Quantum bond vibrations in a C₁₄H₁₀⁺ skeleton with one five-membered ring and two seven-membered rings

In a Su–Schrieffer–Heeger model without Coulomb terms, 13 π electrons in all, each of spin ½, move on 14 carbon atoms, bonded along 1–2–3–4–5–6–7–1, 3–14–13–12–4, 5–8–9–10–11–12. The one-electron matrix h has −t on each of the 16 bonds, and each t is the coordinate of its own untruncated oscillator, with the potential (t − 1)²/κ and the quantum ω. In units of an unstrained bond's hopping, κ = 0.8 and ω = 0.05. Enclose the ground energy E, counted from the free oscillators' zero-point energy.

Bounds are rounded outwards (lower ones down, upper ones up), and both terms of a bond's energy are rounded so as to lower it. The tables' gaps come from the printed numbers.

At t = 1, det(x + h) = (x⁶ + x⁵ − 5x⁴ − 4x³ + 6x² + 3x − 1)(x⁸ − x⁷ − 10x⁶ + 9x⁵ + 29x⁴ − 23x³ − 23x² + 11x + 5). The occupied Hückel levels are −2.448, −1.781, −1.771, −1.321, −1.136, −0.758, −0.241, the last singly, which before rounding give −18.670. A Lewis structure that doubles 1–7, 2–3, 4–12, 5–6, 8–9, 10–11, at t = 1.8, gives E ≤ −6·2.8 = −16.8.

At any geometry the electrons' energy is at least −tr|X| − μ, with X = h − μ, and tr|X| ≤ tr(A + XA⁻¹X)/2 for every matrix A > 0. That is quadratic in the t's, so H lies above a set of softened harmonic oscillators. For μ = 0 and a diagonal A, each atom adds −A/2. A bond gains −ct², with c the mean of 1/A on its two atoms, and its ground energy is −c/(1 − κc) + (ω/2)(√(1 − κc) − 1).
A = 2.3, as in McClelland's bound, gives E ≥ −14·1.15 − 16(0.6667 + 0.0049) = −26.8456. Better, take A = 2.2 on the ten atoms with two bonds and 2.6 on the four atoms with three bonds:
seven bonds of type 2–2: c = 5/11, 1 − κc = 7/11, energy −0.7143 − 0.0051
six bonds of type 2–3: c = 60/143, 1 − κc = 95/143, energy −0.6316 − 0.0047
three bonds of type 3–3: c = 5/13, 1 − κc = 9/13, energy −0.5556 − 0.0042
So E ≥ −(10·2.2 + 4·2.6)/2 − 7·0.7194 − 6·0.6363 − 3·0.5598 = −26.733.

From above, relaxing the bonds to t = 1 + κp, with p the bond order, moves the levels to −3.52, −2.65, −2.61, −1.95, −1.68, −1.23, −0.33, at an elastic cost of 4.480. From the unrounded levels, that determinant gives E ≤ −23.131, and mixing in states with one phonon and one electron–hole pair gives E ≤ −23.165 (40 ms). The tables give upper minus lower bound relative to the upper bound's gain over Hückel, here 4.495. The choice A = |X|, with μ at the Fermi level, makes the inequality exact at one geometry, but here μ lies on the half-filled level, so |X| is singular. The first two rows are worked above, and the last bound is a separate certificate with a full matrix A.
A | E ≥ | gap
a number | −26.8456 | 82%
by number of bonds | −26.733 | 79%
optimized (30 ms) | −23.436 | 6.0%

The optimized A leaves frequencies of 0.20, 0.26, 0.31, 0.37, 0.40, 0.42, 0.46, 0.58, 0.67, 0.71, 0.73, 0.74, 0.77, 0.79, 0.80, 0.82 times ω. Against the determinant it loses 0.305, 43% of that in the potential's minimum and 57% in zero-point energy, while the phonon admixture gains 0.034. Uncertified:
bonds | relaxed t | mean t in the lower bound
1–2, 10–11 | 1.53 | 1.53
1–7, 4–5, 9–10 | 1.46 | 1.46
2–3, 11–12 | 1.48 | 1.47
3–4, 4–12 | 1.38 | 1.37
3–14, 12–13 | 1.37 | 1.37
5–6, 5–8 | 1.40 | 1.40
6–7, 8–9 | 1.57 | 1.57
13–14 | 1.63 | 1.62

one change | range of relaxed t | E ≥, optimized A | E ≤ | gap
ω = 0.03 | as above | −23.365 | −23.151 | 4.8%
ω = 0.3 | as above | −24.148 | −23.305 | 18%
ω = 0.5 | as above | −24.631 | −23.396 | 26%
ω = 1 | as above | −25.717 | −23.574 | 44%
κ = 0.1 | 1.05 to 1.08 | −19.297 | −19.231 | 12%
κ = 0.2 | 1.09 to 1.15 | −19.894 | −19.793 | 9.0%
κ = 0.3 | 1.14 to 1.23 | −20.486 | −20.354 | 7.8%
κ = 1.2 | 1.53 to 1.97 | −25.819 | −25.418 | 5.9%
κ = 1.5 | 1.64 to 2.23 | −27.636 | −27.112 | 6.2%